Slowest relaxation of a stirred mixture of 3 species

N particles react by
2A ⇌ A + B, k = 1 forward, 3 back
A + B ⇌ A + C, k = 1 forward, 1 back
A + C ⇌ 2C, k = 1 forward, 3 back
B + C ⇌ 2C, k = 1 forward, 1 back
at rates k·nn′/N, or k·n(n − 1)/N for like reactants. Bound the master equation's least nonzero decay rate Δ, over all compositions, as N → ∞.

All bounds are rounded outwards (lower ones down, upper ones up). The percentage width comes from the printed bounds.

Write dp/dt = −Hp/N. Detailed balance holds at A:B:C = 3:1:1, so H is similar to a sum of positive terms hᵢⱼ, one for each pair of particles. Two particles: H = [[2,−3,0,0,0], [−2,4,−1,0,0], [0,−1,2,0,−6], [0,0,0,1,−2], [0,0,−1,−1,8]] on AA,AB,AC,BC,CC; and H = 0 on any other pair. So a pair term has norm at most 9.118.

Upper bounds. The fractions obey a′ = −a² + 3ab − ac + 3c², b′ = a² − 4ab + ac − bc + c², c′ = ab + bc − 4c². Near an equilibrium, linear observables are eigenfunctions up to an error of order 1/√N, so each nonzero eigenvalue x of the linearized dynamics is at least Δ. Among the species present, its matrix is minus the Jacobian. For absent species it is instead minus the rate matrix of one such particle in that background, which counts as lost when a reaction leaves two of them. For example, by composition A:B:C,
0:1:0 has [[4,0,0], [0,0,0], [0,0,1]], x(x − 1)(x − 4) = 0, so Δ ≤ 1.
3:1:1 has [[4,−9,−3], [−3,13,−4], [−1,−4,7]]/5, x(5x² − 24x + 25) = 0, so Δ ≤ (12 − √19)/5 ≤ 1.529.

Lower bounds. H² sums products of pair terms that coincide (≥ 0), share one particle (T) or are disjoint (R ≥ 0). If T + tR ≥ κH for n particles and some fixed t, averaging over the n-subsets of N particles gives T + tR(n − 3)/(N − 3) ≥ κH(N − 2)/(n − 2). For large N the left side is at most H², so Δ ≥ κ/(n − 2). For n = 3, κ is the least generalized eigenvalue away from the zero mode. On the class of connected states on which H acts:
AAA,AAB,AAC,ABB,ABC,ACC,BBC,BCC,CCC: H = [[6,−6,0,0,0,0,0,0,0], [−6,10,−2,−6,0,0,0,0,0], [0,−2,6,0,−3,−6,0,0,0], [0,−2,0,8,−1,0,0,0,0], [0,0,−2,−2,7,−4,0,−6,0], [0,0,−2,0,−2,12,0,0,−18], [0,0,0,0,0,0,2,−2,0], [0,0,0,0,−1,0,−2,10,−6], [0,0,0,0,0,−2,0,−2,24]], T = [[42,−60,6,36,0,0,0,0,0], [−60,96,−20,−72,9,6,0,0,0], [6,−20,26,18,−15,−42,0,18,108], [12,−24,6,32,−9,4,0,0,0], [0,6,−10,−18,34,−34,0,−42,90], [0,2,−14,4,−17,106,0,36,−468], [0,0,0,0,0,0,2,−6,12], [0,0,2,0,−7,12,−6,44,−150], [0,0,4,0,5,−52,4,−50,408]], 211κ⁸ − 8960κ⁷ + 139012κ⁶ − 1026473κ⁵ + 3909398κ⁴ − 7652896κ³ + 7168436κ² − 2570623κ + 134727 = 0, κ = 0.06264
So Δ ≥ 0.0626.

Lower bounds on Δ as n grows. Knabe's version uses only the n-particle gap ε and the pair term's norm, and the other columns are κ/(n − 2):
n | largest matrix | gap ε of H ≥ | Knabe (ε − 9.118)/(n − 2) | t = 0 | t = 1 | t = 100 | seconds
3 | 9 | 1.359 | none | 0.0626 | 0.0626 | 0.0626 | 0.01
4 | 14 | 2.191 | none | 0.213 | 0.326 | 0.938 | 0.02
5 | 20 | 3.055 | none | 0.319 | 0.510 | 0.973 | 0.02
7 | 35 | 4.843 | none | 0.461 | 0.694 | 0.988 | 0.02
10 | 65 | 7.623 | none | 0.573 | 0.762 | 0.9938 | 0.03
15 | 135 | 12.4 | 0.252 | 0.631 | 0.816 | 0.9964 | 0.09
25 | 350 | 22.22 | 0.569 | 0.654 | 0.872 | 0.9981 | 0.8

So 0.9981 ≤ Δ ≤ 1, a width of 0.19% of the upper bound. A worst state (uncertified) at n = 25, t = 100 has mean composition ≈0:96:4%, against 0:100:0% for the best equilibrium above.